Weighted clusters for the spin-1/2 XY model on a modulated checkerboard lattice, J = (1, 0.3, 0.6, 0.5), Δ = 0

Spins 1/2 sit on an infinite checkerboard lattice with a periodic pattern of couplings. Its 2D cell has two sites (A, B), and B(−1,−1) is B shifted by (−1,−1) cells. Each cell's six bonds form four symmetry classes:
class 1, J₁ = 1: A–B, A–B(−1,−1) (making chains)
class 2, J₂ = 0.3: B–B(1,0) (making chains)
class 3, J₃ = 0.6: A–A(0,1) (making chains)
class 4, J₄ = 0.5: A–B(−1,0), A–B(0,−1) (making chains)
H = Σ J (SˣᵢSˣⱼ + SʸᵢSʸⱼ + Δ SᶻᵢSᶻⱼ) counts each bond once, with Δ = 0 and ħ = 1. Bound the ground-state energy per site, e.

Bounds are rounded outwards (lower ones down, upper ones up). Gaps and percentages come from the printed numbers.

Let t₁, t₂, t₃, t₄ be the means of ⟨SˣSˣ + SʸSʸ⟩ over each class and z₁, z₂, z₃, z₄ those of ⟨SᶻSᶻ⟩ over each class. Then e = t₁ + 0.15 t₂ + 0.3 t₃ + 0.5 t₄. One bond splits by its total Sᶻ, with levels −0.5, 0.5, 0 in class 1; −0.15, 0.15, 0 in class 2; −0.3, 0.3, 0 in class 3; −0.25, 0.25, 0 in class 4. Term by term, e ≥ −0.5 − (1/2) × 0.15 − (1/2) × 0.3 − 0.25 = −0.9750.

Any state bounds e from above. These repeat a unit along the given cell vectors, perhaps with commuting or disjoint gates on top, so that interval arithmetic can evaluate them on the infinite lattice.
optimized unit | repeated by | e ≤
two unentangled spins | (1,0) (0,1) | −0.2625 + 10⁻⁶
two spins with 6 commuting gates exp(−iθSᶻSᶻ), one a bond, in local axes | (1,0) (0,1) | −0.3157
one 16-site cluster | (2,−2) (1,3) | −0.3168
one 16-site cluster joined by four 4-site gates | (2,−2) (1,3) | −0.3252

For Anderson's cluster bound, spread one cell's total couplings, 2 for t₁, 0.3 for t₂, 0.6 for t₃, 1 for t₄, 0 for z₁, 0 for z₂, 0 for z₃ and 0 for z₄, over the matching terms in a cluster, to make an operator W. Averaged over its symmetry copies, ⟨W⟩ = 2e in the ground state, so e ≥ λ/2 for its lowest eigenvalue λ. The weights can be tuned, and other terms added with weights that cancel over equivalent places, since neither changes that average. These are six of 50 clusters tried with tuned weights, each the best trade-off of bound and simplicity in its size range, except V, picked as a weaker contrast:
I, a tetrahedron with two of its twelve neighbours: A, B, A(0,1), B(−1,0), A(−1,0), A(1,1)
II, a triangle with five of its ten neighbours: A, B, A(0,1), B(−1,0), A(1,0), A(1,1), B(0,−1), B(−1,−1)
III, a square with six of its eight neighbours: A, B, A(1,0), B(0,−1), A(0,−1), A(1,1), B(1,0), B(−1,−1), A(0,1), A(1,−1)
IV, a square with its eight neighbours: A, B, A(1,0), B(0,−1), A(0,−1), A(1,1), B(1,0), B(−1,−1), A(0,1), A(1,−1), B(−1,0), B(1,−1)
V, a class-3 bond with its eight neighbours and two further sites: A, A(0,1), B, B(−1,0), B(0,−1), B(−1,1), B(0,1), B(−1,−1), A(0,−1), A(0,2), B(1,0), B(−2,0)
VI, a square with its eight neighbours and two further sites: A, B, A(1,0), B(0,−1), A(0,−1), A(1,1), B(1,0), B(−1,−1), A(0,1), A(1,−1), B(−1,0), B(1,−1), A(−1,−1), A(2,1)

The table has certified lower bounds on e, with the number of free weights in brackets. The gap is from a row's best bound to the best trial state's energy, relative to that energy's magnitude, 0.3252.
cluster | sites | bonds by class | equal weights | tuned weights | added pair terms | added four-site terms | gap | seconds
I | 6 | 4+1+1+2 | −0.4111 | −0.3688 (2) | none free | none free | 13% | 0.3
II | 8 | 5+2+2+4 | −0.4291 | −0.3608 (18) | −0.3603 (26) | not run | 11% | 0.6
III | 10 | 6+2+4+6 | −0.3862 | −0.3594 (10) | −0.3593 (14) | not run | 10% | 0.9
IV | 12 | 8+4+4+8 | −0.4063 | −0.3584 (16) | −0.3581 (28) | not run | 10% | 4
V | 12 | 6+5+3+6 | −0.4332 | −0.3673 (14) | −0.3663 (24) | not run | 13% | 9
VI | 14 | 10+4+4+8 | −0.3812 | −0.3433 (18) | −0.3410 (42) | not run | 4.9% | 23
On VI, tuned weights close 68% of the gap from −0.3812 and added pair terms 4.1%. The 10 sites of III beat the 12 of V by 0.007.

Number the sites of III from 1 to 10. Each row's terms share its weight evenly.
for | terms | equal weight | mean in a ground state of that W | tuned weight
t₁ | 1–2, 3–4 | 2/3 | −0.180 | 0.367
t₁ | 1–8, 3–7 | 2/3 | −0.449 | 0.706
t₁ | 2–6, 4–5 | 2/3 | −0.442 | 0.927
t₂ | 2–7, 4–8 | 0.3 | 0.055 | 0.3
t₃ | 1–5, 3–6 | 0.3 | 0.056 | 0.515
t₃ | 1–9, 3–10 | 0.3 | −0.062 | 0.085
t₄ | 1–4, 2–3 | 1/3 | −0.054 | 0.546
t₄ | 2–9, 4–10 | 1/3 | −0.099 | 0.14
t₄ | 5–8, 6–7 | 1/3 | −0.065 | 0.314
z₁ | 1–2, 3–4 | 0 | −0.040 | 0.837
z₁ | 1–8, 3–7 | 0 | −0.203 | −0.659
z₁ | 2–6, 4–5 | 0 | −0.196 | −0.178
z₂ | 2–7, 4–8 | 0 | 0.009 | 0
z₃ | 1–5, 3–6 | 0 | 0.009 | −0.042
z₃ | 1–9, 3–10 | 0 | −0.013 | 0.042
z₄ | 1–4, 2–3 | 0 | −0.009 | −0.04
z₄ | 2–9, 4–10 | 0 | −0.020 | 0.08
z₄ | 5–8, 6–7 | 0 | −0.016 | −0.04
Equal weights let t₁ be −0.449 on 1–8 but −0.180 on the equivalent 1–2. Tuning gives these two terms the weights 0.35 and 0.18, and both means become −0.345 in a mixture of the tuned W's lowest states. For total Sᶻ = 0, 1, 2, 3, 4, W's lowest levels are −0.7186, −0.7186, −0.7123, −0.6993, −0.3840, and no other sector goes below the least of them. With these rounded weights, interval Cholesky factorization proves W ≥ −0.7187, so e ≥ −0.3594.

The best lower bound is the table's entry for VI with added pair terms, whose certificate isn't printed. So −0.3410 ≤ e ≤ −0.3252, which is 0.0627 to 0.0785 below the unentangled state's −0.2625. Diagonalizing 16 sites with periods (2,2) (2,−2) gives an uncertified −0.3576, which the lower bound rules out for the infinite lattice.
uncertified mean | optimum of cluster VI | best trial state | difference × coefficient in e
t₁ | −0.3230 | −0.3053 | 0.0177
t₂ | 0.0899 | 0.1636 | 0.0111
t₃ | 0.0654 | 0.1482 | 0.0248
t₄ | −0.1021 | −0.1778 | −0.0379
z₁ | −0.1062 | −0.0916 | 0.0000
z₂ | 0.0063 | 0.0092 | 0.0000
z₃ | 0.0071 | 0.0193 | 0.0000
z₄ | −0.0151 | −0.0230 | 0.0000
The last column adds up to 0.0157, which differs from cluster VI's gap of 0.0158 owing to rounding.

Retuning cluster IV, without added terms, at other values of Δ gives these bounds, beside some of its uncertified means:
Δ | e ≥ | z₁ | z₂ | z₃ | z₄
−0.6 | −0.2957 | −0.07 | 0.02 | 0.04 | 0.01
−0.4 | −0.3133 | −0.10 | 0.01 | 0.01 | −0.005
−0.2 | −0.3345 | −0.11 | 0.004 | 0.01 | −0.01
0.2 | −0.3844 | −0.13 | 0.002 | 0.002 | −0.01
0.4 | −0.4125 | −0.14 | 0.003 | 0.002 | −0.01
0.8 | −0.4739 | −0.16 | 0.01 | 0.003 | −0.01
Used as a trial state at another Δ, the original ground state has energy e + (z₁ + 0.15 z₂ + 0.3 z₃ + 0.5 z₄)(Δ), which can't be below that row's bound. Since e ≤ −0.3252, Δ = 0.8 gives z₁ + 0.15 z₂ + 0.3 z₃ + 0.5 z₄ ≥ (−0.4739 + 0.3252)/0.8 ≥ −0.186 and Δ = −0.6 gives z₁ + 0.15 z₂ + 0.3 z₃ + 0.5 z₄ ≤ (−0.2957 + 0.3252)/(−0.6) ≤ −0.049.